A lower bound from overlapping impurity models for an open sawtooth chain of 5 triangles in the Hubbard model

The 11 sites have one orbital each, and the 15 bonds are 1–2–3–4–5–6, 1–7, 2–7, 2–8, 3–8, 3–9, 4–9, 4–10, 5–10, 5–11 and 6–11. The Hamiltonian is H = −t Σ hᵢⱼ + Σ εᵢnᵢ + U Σ nᵢ↑nᵢ↓, where hᵢⱼ = Σσ (c†ᵢσ cⱼσ + h.c.) hops along a bond. Here t = 1 and U = 6, so energies are in units of t. The site energy εᵢ is 3 on sites 8 and 10, and 0 elsewhere.

We bound E₀, the lowest energy of this finite lattice model with 10 electrons, by writing H as small impurity models plus free electrons.

Bounds are rounded outwards (lower ones down, upper ones up). Gaps and their percentages come from the printed numbers.

The one-electron levels are −2.797, −2.251, −1.624, −0.136, 0.410, 1 (twice), 1.553, 1.856, 3.458 and 3.531, so 10 free electrons close a shell below a gap of 0.590. The best determinant found, with Sᶻ = 1, gives −1.259 and a Lanczos vector of spin 0 over 213,444 determinants gives E₀ ≤ −3.243. The difference, 1.984, serves as the correlation energy.

Let P be the spin-summed density matrix of free electrons at a temperature τ. For τ = 2, the best of seven tried for single sites, the chemical potential is 0.12 and the occupations, each rounded from its full value, are 1.62, 1.53, 1.41, 1.06, 0.93, 0.78 (×2), 0.66, 0.59, 0.32 and 0.31. In P, site i is tied to just one other orbital, its bath fᵢ ∝ Σ Pᵢⱼcⱼ over j ≠ i. Since 6n↑n↓ = 3(n − 1)² + 3(n − 1), we take from H, for each site, the two-orbital piece 3(nᵢ − 1)² − vΣσ(c†ᵢσfᵢσ + h.c.) + a(nᵢ − 1) + b(Σσ f†ᵢσfᵢσ − 1), with fᵢ normalized. What remains has no interaction, and the lowest energies of all the parts add up to a lower bound, although the fᵢ overlap. A piece's lowest energy is taken over all electron numbers. Below, fᵢ is row i of 100P, rounded and without its smallest entries, for the first of the equivalent sites; v, a and b are tuned; and the slack is the piece's mean in the symmetry-averaged trial state less its bound.

sites | fᵢ ∝ | v | a | b | energy ≥ | slack
1, 6, 7, 11 | 23c₂ + 23c₇ | 0.63 | −0.06 | −0.35 | −0.4666 | 0.112
2, 5 | 23c₁ + 23c₃ + 23c₇ + 21c₈ | 0.81 | 0.13 | −0.26 | −0.7145 | 0.302
3, 4 | 23c₂ + 23c₉ + 22c₄ + 21c₈ | 0.8 | 0.17 | −0.05 | −0.6953 | 0.264
8, 10 | 21c₂ + 21c₃ | 0.66 | 2.72 | −0.16 | −0.9454 | 0.199
9 | 23c₃ + 23c₄ | 0.78 | −0.32 | −0.49 | −0.6716 | 0.131

The 11 pieces add up to at least −7.2484. H's one-body matrix less theirs has eigenvalues e = −0.022, 0.029, 0.299, 0.320, 0.337, 0.343, 0.344 (twice), 0.394 and 0.481 (twice), and the remainder is Σ e(n − 1) over those orbitals, plus Σεᵢ + (U/2)(10 − 11) = 3. With 10 electrons Σ e(n − 1) is at least −1.424, so E₀ ≥ 3 − 1.424 − 7.2484 = −5.6724. The 11 pieces' slacks add up to 2.109, which is 87% of the 2.4294 between this and the upper bound. The pieces take so much hopping that the gap at the Fermi level shrinks from 0.590 to 0.006 in the remainder.

With P unrounded, τ sets how far the baths reach. A piece can also be a bond with its baths (orthogonalized to it and each other), any one-body terms and tuned shares of U. Each bound is found and verified in about 0.2 s for sites and 1.3 s for bonds, and gaps are shares of the correlation energy.

τ | neighbours' share of Σ Pᵢⱼ², i ≠ j | E₀ ≥ from 11 sites | gap | E₀ ≥ from 15 bonds | gap
0.1 | 85% | −7.364 | 208% | −4.570 | 67%
0.2 | 88% | −6.862 | 182% | −4.480 | 62%
0.3 | 90% | −6.454 | 162% | −4.387 | 58%
0.5 | 94% | −5.829 | 130% | −4.203 | 48%
0.7 | 97% | −5.675 | 123% | −4.070 | 42%
1 | 99% | −5.607 | 119% | −4.044 | 40%
2 | 99.9% | −5.548 | 116% | −4.052 | 41%

At τ = 1, the 21 connected triples with their baths (up to six orbitals, 49 s) give E₀ ≥ −3.542, a gap of 15%. Without baths, the bounds and gaps are −11.931 (438%) for sites, −8.971 (289%) for bonds, −4.683 (73%) for triples and −3.868 (32%) for connected sets of four. At best, −3.542 ≤ E₀ ≤ −3.243. At other U, the best of those temperatures give:

U | best determinant | E₀ ≤ | τ | E₀ ≥ from sites | gap | τ | E₀ ≥ from bonds | gap
0.5 | −11.4858 | −11.5275 | 0.1 | −11.6073 | 191% | 0.1 | −11.5500 | 54%
1 | −10.191 | −10.359 | 0.3 | −10.640 | 167% | 0.1 | −10.441 | 49%
2 | −7.680 | −8.310 | 0.5 | −9.018 | 112% | 0.7 | −8.529 | 35%
4 | −3.716 | −5.225 | 0.7 | −6.878 | 110% | 1 | −5.730 | 33%
8 | −0.185 | −2.029 | 2 | −4.710 | 145% | 2 | −3.033 | 54%